Energy bounds for the spin-1 transverse-field Ising chain with bonds from the substitution A → AB, B → BABA

An infinite chain has spins Sₙ of length 1 (ħ = 1). A bond of type A adds −SˣₙSˣₙ₊₁ to H, and one of type B adds −0.75 SˣₙSˣₙ₊₁. Each site adds −Sᶻₙ. The letters are those of the infinite word that A → AB, B → BABA generates. Bound the ground-state energy per site, e.

Bounds are rounded outwards (lower ones down, upper ones up). Gaps come from the printed bounds.

The word begins ABBABABABAABBABAABBABAAB. The letter counts transform by [[1, 2], [1, 2]], with leading eigenvalue 3, so A and B have frequencies 1/2 and 1/2. Counting longer words in the substituted ones gives theirs likewise. Share each term equally among the windows of three spins that hold it. H is the sum of the windows' operators, so e is at least the mean of their lowest levels.

bonds | frequency | operator | lowest level
AA | 1/8 | −0.5 Sˣ₁Sˣ₂ − 0.5 Sˣ₂Sˣ₃ − (1/3) Sᶻ₁ − (1/3) Sᶻ₂ − (1/3) Sᶻ₃ | −1.2896
AB | 3/8 | −0.5 Sˣ₁Sˣ₂ − 0.375 Sˣ₂Sˣ₃ − (1/3) Sᶻ₁ − (1/3) Sᶻ₂ − (1/3) Sᶻ₃ | −1.2126
BA | 3/8 | −0.375 Sˣ₁Sˣ₂ − 0.5 Sˣ₂Sˣ₃ − (1/3) Sᶻ₁ − (1/3) Sᶻ₂ − (1/3) Sᶻ₃ | −1.2126
BB | 1/8 | −0.375 Sˣ₁Sˣ₂ − 0.375 Sˣ₂Sˣ₃ − (1/3) Sᶻ₁ − (1/3) Sᶻ₂ − (1/3) Sᶻ₃ | −1.1440

So e ≥ −1.2137.

On four spins equal shares give −1.2043. Shares may depend on the word, if they still add up along the chain. These optimized and rounded ones do better:

bonds | frequency | operator | lowest level
AAB | 1/8 | −0.25 Sˣ₁Sˣ₂ − 0.5 Sˣ₂Sˣ₃ − 0.2 Sˣ₃Sˣ₄ − 0.15 Sᶻ₁ − 0.4 Sᶻ₂ − 0.4 Sᶻ₃ − 0.1 Sᶻ₄ | −1.2604
ABA | 1/4 | −0.25 Sˣ₁Sˣ₂ − 0.35 Sˣ₂Sˣ₃ − 0.25 Sˣ₃Sˣ₄ − 0.1 Sᶻ₁ − 0.35 Sᶻ₂ − 0.35 Sᶻ₃ − 0.1 Sᶻ₄ | −1.1040
ABB | 1/8 | −0.25 Sˣ₁Sˣ₂ − 0.35 Sˣ₂Sˣ₃ − 0.2 Sˣ₃Sˣ₄ − 0.1 Sᶻ₁ − 0.35 Sᶻ₂ − 0.4 Sᶻ₃ − 0.1 Sᶻ₄ | −1.1074
BAA | 1/8 | −0.2 Sˣ₁Sˣ₂ − 0.5 Sˣ₂Sˣ₃ − 0.25 Sˣ₃Sˣ₄ − 0.1 Sᶻ₁ − 0.4 Sᶻ₂ − 0.4 Sᶻ₃ − 0.15 Sᶻ₄ | −1.2604
BAB | 1/4 | −0.2 Sˣ₁Sˣ₂ − 0.5 Sˣ₂Sˣ₃ − 0.2 Sˣ₃Sˣ₄ − 0.1 Sᶻ₁ − 0.45 Sᶻ₂ − 0.45 Sᶻ₃ − 0.1 Sᶻ₄ | −1.2648
BBA | 1/8 | −0.2 Sˣ₁Sˣ₂ − 0.35 Sˣ₂Sˣ₃ − 0.25 Sˣ₃Sˣ₄ − 0.1 Sᶻ₁ − 0.4 Sᶻ₂ − 0.35 Sᶻ₃ − 0.1 Sᶻ₄ | −1.1074

So e ≥ −1.1842.

From above, cut the chain into blocks in symmetrized ground states, so that cut bonds average to zero. For example, open blocks have ground energies −2.136 for A, −2.074 for B, −4.442 for AAB, −4.422 for ABA, −4.339 for ABB and −4.351 for BAB. Optimized cuts give e ≤ −1.057 for blocks of up to 2 spins, −1.100 for 4, −1.124 for 6, −1.133 for 8 and −1.139 for 10. With up to six, the main blocks are AABBA (42% of the spins), AABAB (25%) and ABABA (25%). After 6 substitutions A and B become blocks of 486 and 972 spins that tile the chain with the frequencies of A and B. On them, matrix-product states of bond dimension 16 have energies of at most −568.76 and −1138.09, so the mean energy over the mean length gives e ≤ −1.170.

In the optimized lower bounds below, each window may pass to the next any operator on their common spins, which can beat the shares printed above. A gap is the distance to −1.170, as a fraction of |e| ≈ 1.170.

spins | words | equal shares | gap | optimized | gap | time
3 | 4 | −1.2137 | 3.7% | −1.194 | 2.1% | 0.2 s
4 | 6 | −1.2043 | 2.9% | −1.182 | 1.0% | 0.6 s

Hence −1.182 ≤ e ≤ −1.170. The lower bound comes from the optimized windows of four spins in this table, by a separate certificate that is not printed.